Sturm sequences for six atoms in a Kerr cavity with five excitations

A boson a and a spin 3 have H = Ua†²a² + δa†a + g(a†S⁻ + aS⁺), with a†a + Sᶻ = 2. Enclose the two lowest levels E₀ and E₁ for
  (a) U = −2, δ = −3, g = 2
  (b) U = 2, δ = 4, g = 1
  (c) U = −1, δ = −1, g = 1
  (d) U = 2, δ = −3, g = 2

Bounds are rounded outwards (lower ones down, upper ones up), and square roots are rounded up. Percentages come from the rounded numbers as printed, and are rounded up.

(a) In the states with k photons, for k = 0 to 5, H is tridiagonal, and the squared element from k to k + 1 is cₖ = g²(k + 1)(5 − k)(k + 2). The diagonal is d = (0, −3, −10, −21, −36, −55), and c = (40, 96, 144, 160, 120). With √c ≤ (6.4, 9.8, 12, 12.7, 11), Gershgorin gives E₀ ≥ −66. Gaussian elimination writes H − E as a sum of squares, weighted by the pivots q₀ = d₀ − E and qₖ₊₁ = dₖ₊₁ − E − cₖ/qₖ. By Sylvester's law of inertia, as many are negative as there are levels below E. They are exact fractions, shown rounded:
E | pivots (rounded) | levels below E
−60.9 | 60.90, 57.24, 49.22, 36.97, 20.57, 0.07 | 0
−60.8 | 60.80, 57.14, 49.12, 36.87, 20.46, −0.07 | 1
−39.9 | 39.90, 35.90, 27.23, 13.61, −7.86, 0.18 | 1
−39.8 | 39.80, 35.79, 27.12, 13.49, −8.06, −0.31 | 2
So −60.9 < E₀ < −60.8 and −39.9 < E₁ < −39.8. E₁ − E₀ is 21 to within 0.5%.

(b) The diagonal is d = (0, 4, 12, 24, 40, 60), and c = (10, 24, 36, 40, 30). With √c ≤ (3.2, 4.9, 6, 6.4, 5.5), Gershgorin gives E₀ ≥ −4.1.
E | pivots (rounded) | levels below E
−2.3 | 2.30, 1.95, 2.01, 8.35, 37.51, 61.50 | 0
−2.2 | 2.20, 1.65, −0.31, 144.04, 41.92, 61.48 | 1
3.3 | −3.30, 3.73, 2.27, 4.81, 28.39, 55.64 | 1
3.4 | −3.40, 3.54, 1.82, 0.85, −10.58, 59.44 | 2
So −2.3 < E₀ < −2.2 and 3.3 < E₁ < 3.4. E₁ − E₀ is 5.6 to within 1.8%.

(c) The diagonal is d = (0, −1, −4, −9, −16, −25), and c = (10, 24, 36, 40, 30). With √c ≤ (3.2, 4.9, 6, 6.4, 5.5), Gershgorin gives E₀ ≥ −30.5.
E | pivots (rounded) | levels below E
−28.1 | 28.10, 26.74, 23.20, 17.55, 9.82, 0.05 | 0
−28 | 28.00, 26.64, 23.10, 17.44, 9.71, −0.09 | 1
−18.1 | 18.10, 16.55, 12.65, 6.25, −4.30, 0.08 | 1
−18 | 18.00, 16.44, 12.54, 6.13, −4.53, −0.37 | 2
So −28.1 < E₀ < −28 and −18.1 < E₁ < −18. E₁ − E₀ is 10 to within 1.0%.

(d) The diagonal is d = (0, −3, −2, 3, 12, 25), and c = (40, 96, 144, 160, 120). With √c ≤ (6.4, 9.8, 12, 12.7, 11), Gershgorin gives E₀ ≥ −23.8.
E | pivots (rounded) | levels below E
−18.5 | 18.50, 13.34, 9.30, 6.02, 3.92, 12.91 | 0
−18.4 | 18.40, 13.23, 9.14, 5.65, 2.07, −14.55 | 1
−7.8 | 7.80, −0.33, 298.30, 10.32, 4.29, 4.84 | 1
−7.7 | 7.70, −0.49, 199.72, 9.98, 3.67, −0.03 | 2
So −18.5 < E₀ < −18.4 and −7.8 < E₁ < −7.7. E₁ − E₀ is 10.7 to within 1.0%.